Cutting a 10-site piece of the triangular lattice into fragments: lower bounds in the extended Hubbard model

The sites, with one orbital each, lie on a triangular grid:

     1
   2   3   4   5
 6       7       8
           9  10

The 12 nearest-neighbour bonds are 1–2–3–4–5, 9–10, 1–3, 2–6, 3–7, 4–7, 5–8, 7–9 and 8–10. The Hamiltonian is H = −t Σ hᵢⱼ + U Σ nᵢ↑nᵢ↓ + V Σ (nᵢ − 1)(nⱼ − 1), where hᵢⱼ = Σσ (c†ᵢσ cⱼσ + h.c.) hops along a bond. Here t = −1, U = 6 and V = 3 on the bonds, so energies are in units of |t|.

We bound E₀, the lowest energy of this finite lattice model with nine electrons, using interacting pieces of at most six sites.

Bounds are rounded outwards (lower ones down, upper ones up, after a tiny safety margin that can shift even round values). Gaps and percentages come from the printed numbers.

From above, the best determinant found gives −7.687 and a Lanczos vector of spin 1/2 over 52,920 determinants gives E₀ ≤ −9.228, with a hopping energy of −11.4. For a lower bound, put xᵢ = nᵢ − 1 and qᵢ = xᵢ²/2. Since Σxᵢ = −1, the on-site terms equal 6Σqᵢ − 3, and any multiple μ(Σxᵢ + 1) can be subtracted. If H is cut into pieces, E₀ is at least the sum of their lowest eigenvalues, each taken over all electron numbers N and spins S (Anderson's bound).

Start with the bonds. Each term is shared equally among those of the 12 pieces that contain it. Here μ = −4.8, which leaves a constant of 1.8. Like pieces share a row.

piece | how many | N, S | energy ≥
h₁₂ + 3q₁ + 2q₂ + 2.4x₁ + 1.6x₂ + 3x₁x₂ | 3 | 2, 0 | −2.4560
h₁₃ + 3q₁ + 1.5q₃ + 2.4x₁ + 1.2x₃ + 3x₁x₃ | 1 | 2, 0 | −2.8441
h₂₃ + 2q₂ + 1.5q₃ + 1.6x₂ + 1.2x₃ + 3x₂x₃ | 3 | 2, 0 | −2.7885
h₂₆ + 2q₂ + 6q₆ + 1.6x₂ + 4.8x₆ + 3x₂x₆ | 1 | 2, 0 | −2.9493
h₄₇ + 2(q₄ + q₇) + 1.6(x₄ + x₇) + 3x₄x₇ | 1 | 2, 0 | −2.5616
h₅₈ + 3(q₅ + q₈) + 2.4(x₅ + x₈) + 3x₅x₈ | 3 | 2, 0 | −2.0001

So E₀ ≥ 1.8 − 3×2.4560 − 2.8441 − 3×2.7885 − 2.9493 − 2.5616 − 3×2.0001 = −28.2888. The pieces' ground states disagree: ⟨q₂⟩ is 0.319 in {1, 2} but 0.391 in {2, 6} (the symmetry-averaged trial state has 0.198). Moving a little of a term to the piece where it contributes the higher energy raises the sum.

The next table tunes the shares, then adds a free-electron piece that spans the whole graph (its minimum is −Σ|one-electron levels|), and then lets overlapping pieces trade terms Sᵢ·Sⱼ, xᵢxⱼ and longer hops that cancel in the sum. Each entry has its own tuned μ. A piece that lies inside a larger one is dropped.

pieces | how many | sites in each | equal | tuned | free piece | trades | gap/hopping energy | seconds
bonds | 12 | 2 | −28.29 | −26.49 | −19.24 | −19.24 | 88% | 0.7
stars (a site and its neighbours) | 8 | 3–5 | −13.67 | −11.27 | −11.17 | −10.80 | 14% | 1.0
connected triples | 16 | 3 | −17.14 | −12.97 | −12.39 | −11.96 | 24% | 1.3
connected sets of four | 21 | 4 | −16.57 | −11.17 | −11.09 | −10.73 | 13% | 5.3
bonds with all their neighbours | 9 | 4–6 | −13.23 | −10.59 | −10.59 | −10.23 | 8.8% | 15

For the bonds with all their neighbours, the three steps remove 66%, 0% and 9% of the equal shares' gap.

Here is a whole certificate on the bonds with all their neighbours, with the shares from the column “tuned” rounded. Here μ = −1.92, which leaves a constant of −1.08. One piece is left with no terms. Copies are images under the symmetry (4↔7, 5↔9, 8↔10). A piece's slack is its mean in the symmetry-averaged trial state less its bound.

piece | copies | N, S | energy ≥ | slack
0.16h₁₂ + 0.25h₁₃ + 0.13h₂₃ + 0.09h₃₄ + 0.02h₃₇ + 0.07h₄₅ + 0.04h₄₇ + 0.81q₁ + 0.03q₂ + 0.64q₃ + 0.74q₄ + 0.1q₅ + 0.29q₇ + 0.4x₁ + 0.07x₂ + 0.23x₃ + 0.13x₄ + 0.03x₅ + 0.05x₇ + 0.02x₁x₂ + 0.11x₁x₃ + 0.08x₂x₃ + 0.54x₃x₄ + 0.41(x₃x₇ + x₄x₇) + 0.18x₄x₅ | 2 | 6, 0 | −0.552 | 0.064
0.68h₁₂ + 0.5h₁₃ + 0.74h₂₃ + h₂₆ + 0.24(h₃₄ + h₃₇) + 4.38q₁ + 5.94q₂ + 3.94q₃ + 0.43(q₄ + q₇) + 6q₆ + 1.12x₁ + 1.78x₂ + 0.8x₃ − 0.02(x₄ + x₇) + 1.92x₆ + 2.96x₁x₂ + 2.78x₁x₃ + 2.84x₂x₃ + 3x₂x₆ + 0.84(x₃x₄ + x₃x₇) + 0.42x₄x₇ | 1 | 6, 0 | −2.283 | 0.199
0.46(h₃₄ + h₄₇) + 0.19h₃₇ + 0.8h₄₅ + 0.42h₅₈ + 0.39q₃ + 3.75q₄ + 3.91q₅ + 0.41q₇ + 0.75q₈ + 0.33x₃ + 1.22x₄ + 1.16x₅ + 0.35x₇ + 0.4x₈ + 0.82x₃x₄ + 0.39x₃x₇ + 2.37x₄x₅ + 0.88x₄x₇ + 1.21x₅x₈ | 2 | 4, 0 | −1.973 | 0.338
0.13(h₄₅ + h₈,₁₀) + 0.27h₅₈ + 0.38q₄ + 1.09q₅ + 1.4q₈ + 0.54q₁₀ + 0.19x₄ + 0.35x₅ + 0.39x₈ + 0.21x₁₀ + 0.45x₄x₅ + 0.57x₅x₈ + 0.66x₈x₁₀ | 2 | 3, 1/2 | −0.490 | 0.113
0.31(h₅₈ + h₉,₁₀) + 0.74h₈,₁₀ + 0.9(q₅ + q₉) + 3.31(q₈ + q₁₀) + 0.38(x₅ + x₉) + 0.92(x₈ + x₁₀) + 1.22(x₅x₈ + x₉x₁₀) + 1.68x₈x₁₀ | 1 | 3, 1/2 | −1.241 | 0.177

So E₀ ≥ −1.08 − 2×0.552 − 2.283 − 2×1.973 − 2×0.490 − 1.241 = −10.634. The slacks of all copies add up to 1.406, which is this certificate's gap, and 48% of that lies in the piece on {3, 4, 5, 7, 8} and its image. The best entry in the table of all the cuts gives −10.23 ≤ E₀ ≤ −9.228.